A two-electron GaN quantum dot in a magnetic field

Two electrons move in a continuous plane with ħω₀ = 2 meV of parabolic confinement and a perpendicular field of 2 T. GaN is modelled by one band with m* = 0.2, dielectric constant 9.5 and |g*| = 2, taking 1 hartree = 27211.4 meV and μ_B = 0.057884 meV/T as exact. Is the ground state a singlet or a triplet?

Bounds on ε, on energies and on the fields at which levels change order are rounded outwards (lower ones down, upper ones up). Percentages come from the printed bounds.

In meV, ½ħω_c = 0.057884 × 2/0.2 = 0.578840, ħω = √(2² + 0.578840²) = 2.08208, and the effective hartree is 27211.4 × 0.2/9.5² = 60.3023. So the relative motion is p² + r²/4 + λ/r with λ = √(60.3023/2.08208) = 5.38168. If λ/r raises its lowest level of angular momentum m by ε, the energy is 2.08208(2 + m + ε) − 0.578840m, less 2 × 0.057884 × 2 = 0.23154 for the triplets of odd m. Only m ≥ 0 can win.

In the free state, Bazley gives ε ≥ min(λ/⟨r⟩, 2), and first order ε ≤ λ⟨r⟩/(2m + 1). The tangent 1/r ≥ 3/2a − r²/2a³ leaves an oscillator.
m | ⟨r⟩ | Bazley | a | tangent | first order
0 | √(π/2) | 2.000 | 2.3 | 3.5098 + 1(√0.1154 − 1), so 2.849 | 6.745
1 | (3/2)√(π/2) | 2.000 | 2.6 | 3.1048 + 2(√0.3876 − 1), so 2.349 | 3.373
2 | (15/8)√(π/2) | 2.000 | 2.9 | 2.7836 + 3(√0.5587 − 1), so 2.025 | 2.530

Now let f be that state times n powers of r. Rayleigh–Ritz gives upper bounds, and the inner projection λ/r ≥ λ|g⟩⟨g|r|g⟩⁻¹⟨g|, on the functions g = (free Hamiltonian − energy)f, gives lower ones.
m | at λ = 0 | simple bounds | n = 8
0 | 4.164 | [10.096, 18.208] | [11.46816, 11.46817]
1 | 5.436 | [10.326, 12.459] | [11.12041, 11.12042]
2 | 7.171 | [11.386, 12.439] | [11.89005, 11.89006]
The tangent at a = 3.1 puts m = 3 above 12.191 even with the Zeeman term, and rises by about 1.1 for each further m. So the ground state is the m = 1 triplet, with the m = 0 singlet 0.34774 to 0.34776 meV higher. Of the listed m, the simple bounds would leave m = 0, 1 and 2 open.

The first five m have these energies at other fields, where a higher m may lie lower.
B (T) | ħω | λ | m = 0 | m = 1 | m = 2 | m = 3 | m = 4
0 | √(4 + 0²) = 2.000 | 5.491 | [11.115, 11.116] | [11.553, 11.554] | [12.616, 12.617] | [14.009, 14.010] | [15.582, 15.583]
0.5 | √(4 + 0.1447²) = 2.005 | 5.484 | [11.137, 11.138] | [11.375, 11.376] | [12.354, 12.355] | [13.549, 13.550] | [15.040, 15.041]
1 | √(4 + 0.28942²) = 2.0208 | 5.463 | [11.205, 11.206] | [11.244, 11.245] | [12.147, 12.148] | [13.151, 13.152] | [14.569, 14.570]
3 | √(4 + 0.8683²) = 2.180 | 5.259 | [11.887, 11.888] | [11.163, 11.164] | [11.824, 11.825] | [12.147, 12.148] | [13.357, 13.358]
4 | √(4 + 1.158²) = 2.311 | 5.108 | [12.438, 12.439] | [11.349, 11.350] | [11.924, 11.925] | [11.947, 11.948] | [13.098, 13.099]
6 | √(4 + 1.737²) = 2.649 | 4.771 | [13.838, 13.839] | [12.046, 12.047] | [12.502, 12.503] | [11.992, 11.993] | [13.094, 13.095]

These selected pairs of levels provably change order:
m | n | between (T) | width/upper end | time
0 and 1 | 2 | not resolved | – | –
0 and 1 | 3 | 1.02 and 1.13 | 9.7% | 0.32 s
0 and 1 | 4 | 1.09973 and 1.10039 | 0.060% | 0.21 s
0 and 1 | 6 | 1.10002 and 1.10003 | 0.00091% | 0.17 s
1 and 3 | 8 | 5.81755 and 5.81756 | 0.00017% | 0.23 s